A sum of squares for spinless fermions on a graph of five sites and five bonds

The c are fermion operators, and n = c†c. There are N particles. Enclose the lowest eigenvalue E₀ of
  (a) H = −n₁n₂ − n₁n₃ − n₂n₄ − n₃n₄ − n₄n₅ − (c†₁c₂ + c†₁c₃ + c†₂c₄ + c†₃c₄ + c†₄c₅ + h.c.); N = 3
  (b) H = 3n₁n₂ + 3n₁n₃ + 3n₂n₄ + 3n₃n₄ − 2n₄n₅ − (c†₁c₂ + c†₁c₃ + c†₂c₄ + c†₃c₄ + c†₄c₅ + h.c.); N = 3

Bounds are rounded outwards (lower ones down, upper ones up). Unless stated otherwise, percentages come from the rounded numbers as printed.

(a) The aim is to write the energy as a constant plus squares A†A, whose means cannot be negative. H is unchanged by complex conjugation and the site permutation (2 3). Average the ground state over the group that these generate, and write ≃ between operators that then have equal means. Then H ≃ −4c†₁c₂ − 4c†₂c₄ − 2c†₄c₅ − 2n₁n₂ − 2n₂n₄ − n₄n₅. Take
  A₁ = 3c₁ − 5c₂ − 5c₃ + 4c₄ − 4n₄c₅
    A₁†A₁ = 9n₁ + 25n₂ + 25n₃ + 16n₄ + 16n₄n₅ − (15c†₁c₂ + 15c†₁c₃ − 12c†₁c₄ − 25c†₂c₃ + 20c†₂c₄ + 20c†₃c₄ + 12n₄c†₁c₅ − 20n₄c†₂c₅ − 20n₄c†₃c₅ + h.c.) ≃ 9n₁ + 50n₂ + 16n₄ − 60c†₁c₂ + 24c†₁c₄ + 50c†₂c₃ − 80c†₂c₄ + 16n₄n₅ − 24n₄c†₁c₅ + 80n₄c†₂c₅
  A₂ = 6c†₁ + 5c†₂ + 5c†₃ + c†₄ + n₂c†₄ − n₃c†₄ − 2n₄c†₅
    A₂†A₂ = 87 − 36n₁ − 22n₂ − 26n₃ + 3n₄ − 2n₂n₃ − 3n₂n₄ + n₃n₄ − 4n₄n₅ + 2n₂n₃n₄ − (30c†₁c₂ + 30c†₁c₃ + 6c†₁c₄ + 25c†₂c₃ + 10c†₂c₄ − 2c†₄c₅ + 6n₂c†₁c₄ + 5n₂c†₃c₄ − 2n₂c†₄c₅ − 6n₃c†₁c₄ − 5n₃c†₂c₄ + 2n₃c†₄c₅ − 12n₄c†₁c₅ − 10n₄c†₂c₅ − 10n₄c†₃c₅ + h.c.) ≃ 87 − 36n₁ − 48n₂ + 3n₄ − 120c†₁c₂ − 12c†₁c₄ − 50c†₂c₃ − 20c†₂c₄ + 4c†₄c₅ − 2n₂n₃ − 2n₂n₄ − 4n₄n₅ + 24n₄c†₁c₅ + 40n₄c†₂c₅ + 2n₂n₃n₄
  A₃ = 10n₁c†₂ + 9n₂c†₁
    A₃†A₃ = 100n₁ + 81n₂ − 181n₁n₂ − (90c†₁c₂ + h.c.) ≃ 100n₁ + 81n₂ − 180c†₁c₂ − 181n₁n₂
  A₄ = 10 + 3n₃ − 6n₄ − 10c†₃c₄ − 8c†₄c₅ − 6c†₅c₄ − 5n₃n₄
    A₄†A₄ = 100 + 69n₃ + 52n₄ + 64n₅ − 181n₃n₄ − 100n₄n₅ − (130c†₃c₄ + 92c†₄c₅ + 2n₃c†₄c₅ + 60n₄c†₃c₅ + h.c.) ≃ 100 + 69n₂ + 52n₄ + 64n₅ − 260c†₂c₄ − 184c†₄c₅ − 181n₂n₄ − 100n₄n₅ − 4n₂c†₄c₅ − 120n₄c†₂c₅
  (Σn − 3) ≃ −3 + n₁ + 2n₂ + n₄ + n₅, whose mean is 0
Let W = A₁†A₁ + A₂†A₂ + A₃†A₃ + A₄†A₄ − 71(Σn − 3), and compare it with the energy term by term:
operator | coefficient in W | in 90H
c†₁c₂ | −60 − 120 − 180 = −360 | −360
c†₂c₄ | −80 − 20 − 260 = −360 | −360
c†₄c₅ | 4 − 184 = −180 | −180
n₁n₂ | −181 | −180
n₂n₄ | −2 − 181 = −183 | −180
n₄n₅ | 16 − 4 − 100 = −88 | −90
n₁ | 9 − 36 + 100 − 71 = 2 | 0
c†₁c₄ | 24 − 12 = 12 | 0
n₄c†₁c₅ | −24 + 24 = 0 | 0
n₂ | 50 − 48 + 81 + 69 − 71·2 = 10 | 0
c†₂c₃ | 50 − 50 = 0 | 0
n₄c†₂c₅ | 80 + 40 − 120 = 0 | 0
n₄ | 16 + 3 + 52 − 71 = 0 | 0
n₂n₃ | −2 | 0
n₂n₃n₄ | 2 | 0
n₂c†₄c₅ | −4 | 0
n₅ | 64 − 71 = −7 | 0
1 | 87 + 100 − 71·(−3) = 400 | 0
So 90H ≃ W − 400 − 2n₁ − 10n₂ + 7n₅ − 12c†₁c₄ + n₁n₂ + 2n₂n₃ + 3n₂n₄ − 2n₄n₅ + 4n₂c†₄c₅ − 2n₂n₃n₄. As ⟨W⟩ ≥ 0 and products of n's have means in [0, 1] and the other terms in [−½, ½], E₀ ≥ (−400 − 2 − 10 − 6 − 2 − 2 − 2)/90 = −212/45 ≥ −4.7112.

For an upper bound, take the state (unnormalized; a ket lists its sites' occupations, and its own creation operators stand in the order of those sites):
  3|11100⟩ + 4|11010⟩ + 2|11001⟩ − 4|10110⟩ − 2|10101⟩ − 4|01110⟩ − 2|01101⟩ − |01011⟩ + |00111⟩ on sites 1, 2, 3, 4 and 5, with ⟨c†₁c₂⟩ = ⟨c†₁c₃⟩ = 20/71, ⟨c†₂c₄⟩ = ⟨c†₃c₄⟩ = 14/71, ⟨c†₄c₅⟩ = 24/71, ⟨n₁n₂⟩ = ⟨n₁n₃⟩ = 29/71, ⟨n₂n₄⟩ = ⟨n₃n₄⟩ = 33/71, ⟨n₄n₅⟩ = 2/71
This gives −4·(20/71) − 4·(14/71) − 2·(24/71) = −184/71 from the hopping and −2·(29/71) − 2·(33/71) − 2/71 = −126/71 from the interaction. So ⟨H⟩ = −310/71 ≤ −4.3661.

Hence −4.7112 ≤ E₀ ≤ −4.3661, a gap of 13% of the energy that the trial state gains by hopping (2.592). Numerically (uncertified) E₀ ≈ −4.3809, so the lower bound has 96% of the slack. Of the unrounded lower bound's slack in the ground state, in shares rounded to add up, the squares in turn hold 6%, 8%, 4%, 10%, and the leftover terms 72%.

(b) Average as before. Then H ≃ −4c†₁c₂ − 4c†₂c₄ − 2c†₄c₅ + 6n₁n₂ + 6n₂n₄ − 2n₄n₅. Take
  A₁ = 2c†₅ + n₅c†₄
    A₁†A₁ = 4 − 3n₅ − n₄n₅ − (2c†₄c₅ + h.c.) ≃ 4 − 3n₅ − 4c†₄c₅ − n₄n₅
  A₂ = 5 + n₂ − 5n₃ − 4n₄ − 2c†₁c₃ − 2c†₂c₄ + 2c†₃c₁ + 2c†₄c₂ + 2n₁n₂ − n₃n₄
    A₂†A₂ = 25 + 4n₁ + 15n₂ − 21n₃ − 20n₄ + 28n₁n₂ − 8n₁n₃ − 10n₂n₃ − 16n₂n₄ + 49n₃n₄ − 20n₁n₂n₃ − 16n₁n₂n₄ − 2n₂n₃n₄ − 4n₁n₂n₃n₄ − (10c†₁c₃ + 10c†₂c₄ + 4n₁c†₂c₄ + 4n₂c†₁c₃ + 2n₃c†₂c₄ + 2n₄c†₁c₃ + 8c†₁c†₂c₄c₃ + 8c†₁c†₄c₃c₂ + h.c.) ≃ 25 + 4n₁ − 6n₂ − 20n₄ − 20c†₁c₂ − 20c†₂c₄ + 20n₁n₂ − 10n₂n₃ + 33n₂n₄ − 8n₁c†₂c₄ − 8n₂c†₁c₃ − 4n₂c†₃c₄ − 4n₄c†₁c₂ − 16c†₁c†₂c₄c₃ − 20n₁n₂n₃ − 16n₁n₂n₄ − 2n₂n₃n₄ − 4n₁n₂n₃n₄
  A₃ = n₄ − n₄n₅
    A₃² = n₄ − n₄n₅
  A₄ = 4c†₁c†₂ + c†₁c†₄ − c†₂c†₃ + 2c†₃c†₄ (a Q condition, as squares of pairs c†c† are called)
    A₄†A₄ = 22 − 17n₁ − 17n₂ − 5n₃ − 5n₄ + 16n₁n₂ + n₁n₄ + n₂n₃ + 4n₃n₄ − (6c†₁c₃ + 6c†₂c₄ − 4n₁c†₂c₄ − 4n₂c†₁c₃ − 2n₃c†₂c₄ − 2n₄c†₁c₃ − 8c†₁c†₂c₄c₃ + c†₁c†₄c₃c₂ + h.c.) ≃ 22 − 17n₁ − 22n₂ − 5n₄ − 12c†₁c₂ − 12c†₂c₄ + 16n₁n₂ + n₁n₄ + n₂n₃ + 4n₂n₄ + 8n₁c†₂c₄ + 8n₂c†₁c₃ + 4n₂c†₃c₄ + 4n₄c†₁c₂ + 16c†₁c†₂c₄c₃
  (Σn − 3) ≃ −3 + n₁ + 2n₂ + n₄ + n₅, whose mean is 0
Let W = 4A₁†A₁ + A₂†A₂ + 12A₃² + A₄†A₄ + 13(Σn − 3):
operator | in W | in 8H
c†₁c₂ | −20 − 12 = −32 | −32
c†₂c₄ | −20 − 12 = −32 | −32
c†₄c₅ | 4·(−4) = −16 | −16
n₁n₂ | 20 + 16 = 36 | 48
n₂n₄ | 33 + 4 = 37 | 48
n₄n₅ | 4·(−1) + 12·(−1) = −16 | −16
n₅ | 4·(−3) + 13 = 1 | 0
n₂ | −6 − 22 + 13·2 = −2 | 0
n₄ | −20 + 12 − 5 + 13 = 0 | 0
n₂n₃ | −10 + 1 = −9 | 0
n₂c†₁c₃ | −8 + 8 = 0 | 0
n₂n₃n₄ | −2 | 0
n₂c†₃c₄ | −4 + 4 = 0 | 0
n₁n₂n₃ | −20 | 0
n₄c†₁c₂ | −4 + 4 = 0 | 0
n₁n₂n₄ | −16 | 0
c†₁c†₂c₄c₃ | −16 + 16 = 0 | 0
n₁c†₂c₄ | −8 + 8 = 0 | 0
n₁ | 4 − 17 + 13 = 0 | 0
n₁n₂n₃n₄ | −4 | 0
n₁n₄ | 1 | 0
1 | 4·4 + 25 + 22 + 13·(−3) = 24 | 0
So 8H ≃ W − 24 + 2n₂ − n₅ + 12n₁n₂ − n₁n₄ + 9n₂n₃ + 11n₂n₄ + 20n₁n₂n₃ + 16n₁n₂n₄ + 2n₂n₃n₄ + 4n₁n₂n₃n₄. Thus E₀ ≥ (−24 − 1 − 1)/8 = −13/4 = −3.25.

For an upper bound, take the state:
  |11001⟩ + |10101⟩ + 7|10011⟩ + 2|01011⟩ + 2|00111⟩ on sites 1, 2, 3, 4 and 5, with ⟨c†₁c₂⟩ = ⟨c†₁c₃⟩ = 14/59, ⟨c†₂c₄⟩ = ⟨c†₃c₄⟩ = 7/59, ⟨c†₄c₅⟩ = 0, ⟨n₁n₂⟩ = ⟨n₁n₃⟩ = 1/59, ⟨n₂n₄⟩ = ⟨n₃n₄⟩ = 4/59, ⟨n₄n₅⟩ = 57/59
This gives −4·(14/59) − 4·(7/59) = −84/59 from the hopping and 6·(1/59) + 6·(4/59) − 2·(57/59) = −84/59 from the interaction. So ⟨H⟩ = −168/59 ≤ −2.8474.

Hence −3.25 ≤ E₀ ≤ −2.8474, a gap of 28% of the energy that the trial state gains by hopping (1.424). Numerically E₀ ≈ −2.8651, so the lower bound has 96% of the slack. The squares hold 4%, 51%, under 1%, 4%, and the leftover terms 41%.